Certified correlations of the spin-1 Heisenberg chain with a field along z

Each site n ∈ ℤ has a spin Sₙ of length 1 (ħ = 1), and

H = Σₙ [Sₙ·Sₙ₊₁ − 0.5 Sᶻₙ].

Bound the mean of O = SᶻₙSᶻₙ₊₁, averaged over n, in every ground state, and then other correlations.

Bounds, including those on probabilities, are rounded outwards (lower ones down, upper ones up). Widths and probabilities come from the printed bounds.

The spectrum of O runs from −1 to 1. A matrix-product state of bond dimension χ = 48 has energy at most U = −1.4038 per site. A ground state of H is a trial state for H + tΣₙO, so if that operator's energy is at least L(t), then t⟨O⟩ ≥ L(t) − U.

For t = 1, that operator is the sum of the translates of

K = 0.5 S₁·S₂ + 0.5 S₂·S₃ − 0.12 Sᶻ₁ − 0.26 Sᶻ₂ − 0.12 Sᶻ₃ + 0.5 Sᶻ₁Sᶻ₂ + 0.5 Sᶻ₂Sᶻ₃.

The lowest sectors of K begin at −2.260 for total Sᶻ = −1, −1.839 for 0 and −2.263 for 1. So ⟨O⟩ ≥ (−2.263 + 1.4038)/1 ≥ −0.860.

For t = −1, take

K = 0.5 S₁·S₂ + 0.5 S₂·S₃ − 0.08 Sᶻ₁ − 0.34 Sᶻ₂ − 0.08 Sᶻ₃ − 0.5 Sᶻ₁Sᶻ₂ − 0.5 Sᶻ₂Sᶻ₃.

The lowest sectors of K begin at −1.042 for total Sᶻ = −1, −√3919/50 ≈ −1.25204 for 0 and −1.25178 for 1. So ⟨O⟩ ≤ (−1.253 + 1.4038)/(−1) ≤ −0.150.

Averaged over translations, any state's density matrix on S₁…S₅ has equal marginals on its first and last four spins. Minimizing the energy over all such matrices, at round values of t picked with hindsight from the optimization below, gives:

t | L(t) | ⟨O⟩
−1 | −1.202 | ≤ −0.201
−0.5 | −1.289 | ≤ −0.229
−0.2 | −1.3648 | ≤ −0.195
0.2 | −1.5459 | ≥ −0.711
0.5 | −1.757 | ≥ −0.707
1 | −2.180 | ≥ −0.777

With t optimized for each side, and shown rounded, the interval closes as follows. Each row rests on separate certificates, which are not printed. Widths are fractions of the operator's spectral range.

cluster | L(0) | best t (lower, upper) | ⟨O⟩ | width | time
S₁S₂ | −2.00001 | 7.9, −1.35 | −0.977 to −0.113 | 43% | 0.06 s
S₁S₂S₃ | −1.512 | 0.75, −0.96 | −0.815 to −0.157 | 33% | 0.1 s
S₁…S₄ | −1.50001 | 0.713, −0.708 | −0.795 to −0.198 | 30% | 0.2 s
S₁…S₅ | −1.437 | 0.317, −0.46 | −0.690 to −0.230 | 23% | 0.5 s

Without any U, S₁…S₅ allows −1 to 1; with U = −1.031 (χ = 1), −1 to 0.093; with U = −1.364 (χ = 2), −0.786 to −0.165; with U = −1.388 (χ = 4), −0.734 to −0.200.

The same method bounds other means. The last two columns, from the density matrix that gives L(0) and from the trial state, are uncertified.

operator | spectral range | proved on S₁…S₅ | width | at L(0) | trial state
Sₙ·Sₙ₊₁ | 3 | −1.437 to −1.311 | 4.2% | −1.433 | −1.383
Sᶻₙ | 2 | −0.032 to 0.186 | 11% | 0.007 | 0.041
(Sᶻₙ)² | 1 | 0.496 to 0.805 | 31% | 0.663 | 0.641
SᶻₙSᶻₙ₊₁ | 2 | −0.690 to −0.230 | 23% | −0.471 | −0.416
SˣₙSˣₙ₊₁ + SʸₙSʸₙ₊₁ | 2.828 | −1.129 to −0.714 | 15% | −0.962 | −0.967
SᶻₙSᶻₙ₊₂ | 2 | −0.011 to 0.579 | 30% | 0.279 | 0.203
SˣₙSˣₙ₊₂ + SʸₙSʸₙ₊₂ | 2.828 | 0.267 to 0.919 | 23% | 0.582 | 0.574
SᶻₙSᶻₙ₊₃ | 2 | −0.582 to 0.101 | 34% | −0.275 | −0.143
SˣₙSˣₙ₊₃ + SʸₙSʸₙ₊₃ | 2.828 | −0.919 to −0.118 | 28% | −0.572 | −0.476

These averages over n have consequences. The spins Sₙ and Sₙ₊₁ are entangled for at least some n, as −1.311 < −1, the limit for separable states. The spin Sₙ has z component 0 with mean probability 19.5 to 50.4%. The signs of ⟨Sᶻₙ⟩, ⟨SᶻₙSᶻₙ₊₂⟩ and ⟨SᶻₙSᶻₙ₊₃⟩ stay open.